A two-dimensional donor with Rashba and Dresselhaus couplings, in an in-plane Zeeman field

In effective atomic units, H = ½p² + 1.75σ_xp_y − 1.25σ_yp_x − 2σ_x − 1/r, with Pauli matrices σ. The Rashba and Dresselhaus constants are 1.5 and 0.25, with x along [110]. Enclose E, the second level with even parity under x → −x combined with σ_x, in the 2D continuum.

Bounds, including intermediate ones, are rounded outwards (lower ones down, upper ones up). Gaps and percentages come from the printed numbers.

Without the attraction, H₀ has the lowest band ½p² − √((1.75p_y − 2)² + (1.25p_x)²). At its minimum the spin lies along the field, and the energy is E₀ = −1.75²/2 − 2 = −3.53125. Below, a label (m, spin) stands for its normalized projection on the mirror sector, so that m = 0 with ↑ has the spinor (|↑⟩ + |↓⟩)/√2.

Giving 0.135p² to the attraction puts its second level in this sector, n = 3/2, at −(2/9)/0.27. Then the band of H₀ − 0.135p² starts at −1.75²/1.46 − 2 ≥ −4.0977. Together, E ≥ −4.9208.

To prove E ≥ ε, show that H − ε has at most one negative eigenvalue. For a share t of the kinetic energy, write H − ε = [t(p² + λ²)/2 − 1/r] + W. The bracket is diagonal in the Sturmians, which are Coulomb functions with the common exponent λ and ⟨1/r⟩ = 1. Its entries are tλn − 1, with n = radial nodes + |m| + ½, so only the first few are negative. If W ≥ 0, then W ≥ WP(PWP)⁻¹PW for any projector P (Aronszajn), and with P on a few Sturmians that leaves a finite matrix.

Now P takes all Sturmians with n ≤ N. The upper bound is Rayleigh–Ritz's in the same shells, with its own λ, and both are checked in interval arithmetic.
N | functions | λ | t | lower | upper | gap/binding | seconds, given λ
3/2 | 4 | 2.4 | 0.2 | −4.50 | −2.2 | 8.7 | 0.009
5/2 | 9 | 2.4 | 0.15 | −4.24 | −2.96 | 4.8 | 0.01
9/2 | 25 | 2 | 0.12 | −3.99 | −3.53 | 1.7 | 0.01
13/2 | 49 | 2 | 0.092 | −3.874 | −3.706 | 0.63 | 0.01
19/2 | 100 | 2 | 0.076 | −3.813 | −3.780 | 0.12 | 0.02
27/2 | 196 | 2 | 0.072 | −3.7981 | −3.7950 | 0.012 | 0.04
39/2 | 400 | 2 | 0.072 | −3.796486 | −3.796432 | 2.0e-4 | 0.2
49/2 | 625 | 2 | 0.072 | −3.7964605 | −3.7964589 | 6.0e-6 | 0.5
The binding energy obeys 0.2652089 ≤ E₀ − E ≤ 0.2652105, and relative gaps use its lower end. The earlier lower bound falls short of the best upper one by 424% (shared kinetic energy).

Keeping only the lowest angular momenta, at N = 27/2 and the same λ, with t searched afresh:
max abs(m) | its weight in ψ at N = 49/2 (uncertified) | lower | upper
0 | 0.0721 | −5.1 | −2.2
1 | 0.1175 | −4.36 | −3.28
2 | 0.1816 | −4.11 | −3.59
3 | 0.1971 | −3.96 | −3.698
4 | 0.1627 | −3.91 | −3.739

The best Ritz function's moments (uncertified) are ⟨1/r⟩ ≈ 0.527, ⟨r⟩ ≈ 2.90, ⟨σ_xp_y⟩ ≈ −1.72, ⟨σ_yp_x⟩ ≈ 0.0892 and ⟨σ_x⟩ ≈ 0.987.

Other levels, bounded the same way:
sector | level | lower | upper | level − E ≥ | ≤
odd mirror parity | 1 | −3.85120 | −3.85119 | −0.05475 | −0.05472
even mirror parity | 1 | −5.76955 | −5.76954 | −1.97310 | −1.97307

Varying the Zeeman field:
Zeeman field | E₀ | binding at least | at most
0 | −49/32 | 0.46299 | 0.46300
1 | −81/32 | 0.28518 | 0.28521
2 | −3.53125 | 0.26520 | 0.26522
4 | −5.53125 | 0.24954 | 0.24965
8 | −9.53125 | 0.23842 | 0.23859